Lowest level of an undecomino with free and attractive walls

· A B ·
C D E F
G H I ·
J K · ·

In the union of these 11 unit squares, a particle has the energy ∫|∇ψ|² + ∮αψ², so that ∂ψ/∂n + αψ = 0 on the boundary. Here α = −0.5 along the top of C, the left of A and the top of AB; and α = 0 (free, or Neumann) on every other wall. Bound the lowest eigenvalue λ, in the continuum. Where is the coarse lower bound's slack?

Bounds are rounded outwards (lower ones down, upper ones up). Gaps come from the printed bounds.

A constant ψ gives λ ≤ (−0.5×4)/11 = −2/11. Along a straight run of squares, the energy per unit probability is at least the lowest level of an interval with the same length and end coefficients.

direction | runs | length | α at the ends | level ≥
along x | AB | 2 | −0.5, 0 | −0.360
along x | CDEF | 4 | 0, 0 | 0
along x | GHI | 3 | 0, 0 | 0
along x | JK | 2 | 0, 0 | 0
along y | ADHK | 4 | −0.5, 0 | −0.267
along y | BEI, CGJ | 3 | −0.5, 0 | −0.293
along y | F | 1 | 0, 0 | 0

No square's two runs are cheaper than B's, so slicing gives λ ≥ −0.653.

From above, try a piecewise bilinear ψ with these corner values:

 · 20 13 12  ·
 8  9  8  6  4
 5  5  4  4  4
 3  3  3  3  ·
 2  2  2  ·  ·

Summed over A to K, ∫|∇ψ|² = (516 + 196 + 76 + 102 + 64 + 16 + 24 + 16 + 6 + 6 + 6)/6 = 514/3 and ∫ψ² = (5874 + 3520 + 1678 + 1572 + 1120 + 736 + 588 + 514 + 444 + 228 + 228)/36 = 8251/18. The integral of ψ² is 2176/3 where α = −0.5. So λ ≤ −3444/8251 ≤ −0.4174.

Hersch's method gives each shared edge its own number p, and adds p∫ψ² over that edge to the energy on one side and −p∫ψ² on the other, which changes nothing in total. Each square then separates into intervals with these Robin coefficients at their ends (α at walls), and λ is at least the lowest square's level. The table gives each interval's two coefficients and its ground state, with rounded constants and coordinates measured within the square, and adds up the exact levels, each rounded down.

square | x ends: ground state | y ends: ground state | level ≥
A | (−0.5, 0.27): cosh(0.628(1−x) + 0.46) | (0.86, −0.5): sinh(0.250y + 0.30) | −0.395 − 0.063 = −0.458
B | (−0.27, 0): cosh(0.544(1−x)) | (0.66, −0.5): sinh(0.402y + 0.71) | −0.297 − 0.162 = −0.459
C | (0, −0.23): cosh(0.499x) | (0.58, −0.5): sinh(0.452y + 1.0) | −0.249 − 0.205 = −0.454
D | (0.23, 0.2): cos(0.644x − 0.34) | (0.56, −0.86): cosh(0.929y + 0.70) | 0.414 − 0.864 = −0.450
E | (−0.2, 0.39): cos(0.324x + 0.55) | (0.44, −0.66): cosh(0.741y + 0.68) | 0.105 − 0.550 = −0.445
F | (−0.39, 0): cosh(0.668(1−x)) | (0, 0): 1 | −0.447
G | (0, −0.01): cosh(0.100x) | (0.39, −0.58): cosh(0.666y + 0.67) | −0.011 − 0.444 = −0.455
H | (0.01, −0.06): cosh(0.227x + 0.044) | (0.4, −0.56): cosh(0.636y + 0.74) | −0.052 − 0.406 = −0.458
I | (0.06, 0): cos(0.243(1−x)) | (0, −0.44): cosh(0.716y) | 0.058 − 0.513 = −0.455
J | (0, −0.01): cosh(0.100x) | (0, −0.39): cosh(0.668y) | −0.011 − 0.447 = −0.458
K | (0.01, 0): cos(0.0998(1−x)) | (0, −0.4): cosh(0.678y) | 0.009 − 0.460 = −0.451

Hence λ ≥ −0.459, set by B. Subdividing tightens this. Each row below uses the optimal p on its grid for the lower bound, and Rayleigh–Ritz with piecewise biquadratic functions for the upper one. Graded parts grow as 1:3:5:… from both ends.

parts per side | numbers p | functions | lower | upper | gap/(−upper) | time
1 | 14 | 61 | −0.455 | −0.440 | 3.4% | 7 ms
2 equal | 72 | 209 | −0.4482 | −0.4422 | 1.4% | 20 ms
4 graded | 320 | 769 | −0.4449 | −0.4431 | 0.41% | 30 ms
8 graded | 1344 | 2945 | −0.44376 | −0.44332 | 0.099% | 0.1 s
16 graded | 5504 | 11521 | −0.44347 | −0.44334 | 0.029% | 0.4 s

With undivided squares, the best p makes all 11 levels equal, and their Lagrange multipliers act as probabilities. On the best trial state the 11 inequalities have a total slack of −0.44334 − (−0.455) ≈ 0.012. The shares, uncertified, are:

square | multiplier | trial probability | slack
A | 40.2% | 38.6% | 25.4%
B | 22.7% | 22.0% | 6.1%
D | 9.2% | 9.3% | 26.2%
C | 7.2% | 8.4% | 12.0%
E | 6.8% | 6.7% | 10.2%
F | 3.7% | 3.9% | 16.7%
I | 2.8% | 2.9% | 2.0%
H | 2.6% | 2.8% | 1.2%
G | 2.5% | 2.8% | 0.1%
K | 1.2% | 1.3% | 0.1%
J | 1.1% | 1.3% | <0.1%